Three qubits on a chain with XY exchange, and two modes with transverse coupling

With Pauli matrices X, Y, Z and untruncated oscillators a and b, in units of a's quantum,
H = 0.25(Z₁ + Z₂ + Z₃) + X₁X₂ + Y₁Y₂ + X₂X₃ + Y₂Y₃ + a†a + 0.5b†b + (0.2(X₁ + X₃) − 0.4X₂)(a + a†) + 0.3(X₁ + X₂ + X₃)(b + b†).
Bound the ground energy E from below, by sums of squares and by constraints on the ground state's moments.

Bounds are rounded outwards (lower ones down, upper ones up). Gaps and percentages come from the printed numbers, unless stated otherwise.

H is real and commutes with Z₁Z₂Z₃(−1)^(a†a + b†b) and the relabelling (3 → 1, 1 → 3). A Ritz state with up to 10 quanta gives E ≤ −3.472381, which is S ≈ 0.394 below the uncoupled level at −3.078. Dropping the squares A†A with A = 0.2(X₁ + X₃) − 0.4X₂ + a and 0.5A†A with A = 0.6(X₁ + X₂ + X₃) + b leaves −0.78 + 0.25(Z₁ + Z₂ + Z₃) + 0.8(X₁X₂ + X₂X₃) + Y₁Y₂ + Y₂Y₃ − 0.44X₁X₃, so E ≥ −3.8072, a gap of 0.85 S.

Any other squares A†A may be dropped too, if what remains acts on the qubits alone. Letting A combine a, a†, b, b† and qubit operators of the same symmetry gives −3.5144, closing 87% of that gap. Further terms in A, the best pair first, with the runners-up in brackets:
Z₁Z₂Z₃a and Z₁Z₂Z₃a†: −3.4931, 94% closed (in their place, the pair with Y₁Z₂Y₃a would reach about −3.4945 and that with Z₁Z₂Z₃b −3.4969).
Z₁Z₂Z₃b and Z₁Z₂Z₃b†: −3.4851, 96% closed (in their place, the pair with Y₁Z₂Y₃b would reach about −3.4869 and that with X₁X₃b −3.4882).
X₁X₃a and X₁X₃a†: −3.4811, 97% closed (in their place, the pair with Y₁Z₂Y₃a would reach about −3.4811 and that with Y₁Y₃a −3.4837).
Y₁Z₂Y₃b and Y₁Z₂Y₃b†: −3.4788, 98% closed (in their place, the pair with X₁X₃b would reach about −3.4797 and that with X₁Z₂X₃b −3.4805).
(X₁X₂b + X₂X₃b) and (X₁X₂b† + X₂X₃b†): −3.4767, 99% closed (in their place, the pair with X₁X₃b would reach about −3.4768 and that with (Y₁Y₂Z₃a + Z₁Y₂Y₃a) −3.4778).

Pruned and rounded, such a certificate is H = R + Σ Qᵢⱼvᵢ†vⱼ, with Q positive semidefinite and given by its lower triangle:
v = (X₁ + X₃, X₂, i(Y₁Z₂ + Z₂Y₃), X₁Z₃ + Z₁X₃, i(X₁X₂Y₃ + Y₁X₂X₃), iZ₁Y₂Z₃, a, b, b†, Z₁Z₂Z₃a, Z₁Z₂Z₃a†),
Q = [0.272; 0.196, 0.334; 0.01, 0.065, 0.02; 0.023, 0.088, 0.03, 0.232; 0.093, 0.155, 0.039, 0.186, 0.192; −0.039, 0.038, 0.024, 0.322, 0.211, 0.517; 0.2, −0.188, −0.085, −0.018, 0, −0.044, 0.802; 0.256, 0.245, 0.011, −0.007, 0.031, −0.019, 0, 0.472; 0.044, 0.055, 0.011, 0.007, 0.031, −0.019, 0, 0, 0.028; 0.025, 0.056, 0.019, 0.002, 0.046, −0.072, 0, −0.021, 0.003, 0.146; 0.025, 0.012, −0.001, −0.083, −0.046, −0.14, 0, −0.003, 0.021, 0, 0.052].
Expanding reproduces H's terms with oscillators, for example:
X₁a: 0.2
X₂a: −0.188 − 0.072 − 0.14 = −0.4
X₁b: 0.256 + 0.044 = 0.3
X₂b: 0.245 + 0.055 = 0.3
a†a: 0.802 + 0.146 + 0.052 = 1
b†b: 0.472 + 0.028 = 0.5
iY₁Z₂a: 0.085 − 0.002 − 0.083 = 0
X₁Z₃a: 0.019 − 0.001 − 0.018 = 0
iY₁Z₂b: −0.011 + 0.011 = 0
X₁Z₃b: −0.007 + 0.007 = 0
What remains is R = −2.363 + 0.204(Z₁ + Z₃) + 0.25Z₂ + 0.236(X₁X₂ + X₂X₃) + 0.226(Y₁Y₂ + Y₂Y₃) + 0.02(Z₁Z₂ + Z₂Z₃) − 0.544X₁X₃ − 0.504Y₁Y₃ − 0.384Z₁Z₃ − 0.038(X₁X₂Z₃ + Z₁X₂X₃) − 0.12X₁Z₂X₃ + 0.196Z₁Z₂Z₃, whose lowest eigenvalue gives E ≥ −3.576. This short version closes 69% of the first gap.

Allowing every A that is linear in the oscillators is the same as minimizing ⟨H⟩ over moments of degree 2 with all ⟨A†A⟩ ≥ 0, and gives −3.4749. An eigenstate also has ⟨[H, O]⟩ = 0, which that optimum violates. Of the most violated cases, these four gain most, with shares from unrounded bounds:
[H, X₁Z₂Z₃b] = −0.3Z₂Z₃ − 0.3i(X₁Y₂Z₃ + X₁Z₂Y₃) − 2iY₂Z₃b − 0.5X₁Z₂Z₃b + 0.5iY₁Z₂Z₃b + 0.8i(X₁Y₂Z₃ab + X₁Y₂Z₃a†b) − 0.4i(X₁Z₂Y₃ab + X₁Z₂Y₃a†b) − 0.6i(X₁Y₂Z₃b² + X₁Y₂Z₃b†b + X₁Z₂Y₃b² + X₁Z₂Y₃b†b) has the mean −0.037. Imposed alone, it closes 22% of what is left.
[H, Z₁X₂b] = −0.3Z₁ − 0.3iY₁X₂ − 0.3Z₁X₂X₃ − 2iY₁b − 0.5Z₁X₂b + 0.5iZ₁Y₂b − 2iZ₁Z₂Y₃b − 0.4i(Y₁X₂ab + Y₁X₂a†b) − 0.6i(Y₁X₂b² + Y₁X₂b†b) has the mean 0.040. Imposed alone, it closes 21% of what is left.
[H, X₁Y₂Y₃b] = −0.3Y₂Y₃ + 0.3i(X₁Y₂Z₃ + X₁Z₂Y₃) − 2i(Z₁Y₃b − Z₂Y₃b) − 0.5i(X₁X₂Y₃b + X₁Y₂X₃b − Y₁Y₂Y₃b) − 0.5X₁Y₂Y₃b + 0.4i(X₁Y₂Z₃ab + X₁Y₂Z₃a†b) − 0.8i(X₁Z₂Y₃ab + X₁Z₂Y₃a†b) + 0.6i(X₁Y₂Z₃b² + X₁Y₂Z₃b†b + X₁Z₂Y₃b² + X₁Z₂Y₃b†b) has the mean −0.031. Imposed alone, it closes 14% of what is left.
[H, iZ₁Y₂b] = 0.3(Y₁Y₂ − Z₁Z₂) − 0.3iZ₁Y₂X₃ − 2X₁b + 0.5Z₁X₂b − 0.5iZ₁Y₂b − 2Z₁Z₂X₃b + 0.4(Y₁Y₂ab + Y₁Y₂a†b) + 0.8(Z₁Z₂ab + Z₁Z₂a†b) + 0.6(Y₁Y₂b² + Y₁Y₂b†b − Z₁Z₂b² − Z₁Z₂b†b) has the mean −0.038. Imposed alone, it closes 12% of what is left.
A ground state has ⟨O†[H, O]⟩ ≥ 0 as well, since O cannot lower its energy. The cases that limit the fourth moments are
O = a²: ⟨0.4(X₁a†²a + X₃a†²a) − 0.8X₂a†²a + 2a†²a²⟩ ≤ 0.
O = ab: ⟨0.3(X₁a†b†a + X₂a†b†a + X₃a†b†a) + 0.2(X₁a†b†b + X₃a†b†b) − 0.4X₂a†b†b + 1.5a†b†ab⟩ ≤ 0.
O = b²: ⟨0.6(X₁b†²b + X₂b†²b + X₃b†²b) + b†²b²⟩ ≤ 0.

In the table O runs over the products whose commutator fits the degree, and ⟨Oᵢ†[H, Oⱼ]⟩ is a positive matrix. A row keeps the bound from a subset of its constraints if that came out higher.
constraints | moments | lower bound | gap/S | time
degree 2: squares | 161 | −3.4749 | 0.0064 | 70 ms
and [H, O] | 161 | −3.47294 | 0.0014 | 80 ms
and O†[H, O] | 161 | −3.47294* | 0.0014 | 0.6 s
degree 4: squares alone | 723 | −3.4749 | 0.0064 | 2 s
and O†[H, O] for O = a², ab, b² | 723 | −3.47256 | 4.5e-4 | 2 s
and [H, O] | 723 | −3.472402 | 5.3e-5 | 2 s
and O†[H, O] | 723 | −3.472402* | 5.3e-5 | 40 s
*Proved, but the solver was too inaccurate to tell whether these constraints give more.
Squares of degree 4 alone gain nothing, as their quartic terms cannot cancel. The solver's residuals are bounded with the ground state's ‖aᵏψ‖ ≤ 0.8ᵏ and ‖bᵏψ‖ ≤ 1.8ᵏ, which follow from taking those powers for O. Maximizing ⟨H⟩ under the last row's constraints gives E ≤ −3.4643 with no trial state.

With ⟨H⟩ held below the Ritz bound, the sixth row encloses these moments of the equal mixture of ground states:
moment | first row's optimum (uncertified) | proved
⟨Z₁⟩ | −0.291 | [−0.2901, −0.2898]
⟨Z₂⟩ | −0.036 | [−0.0325, −0.0323]
⟨X₁X₂⟩ | −0.815 | [−0.8119, −0.8117]
⟨Y₁Y₂⟩ | −0.548 | [−0.5514, −0.5512]
⟨X₁a⟩ | −0.480 | [−0.4731, −0.4728]
⟨X₂a⟩ | 0.444 | [0.4392, 0.4395]
⟨X₁b⟩ | −0.380 | [−0.3634, −0.3631]
⟨X₂b⟩ | 0.319 | [0.3071, 0.3074]
⟨a²⟩ | 0.370 | [0.3648, 0.3650]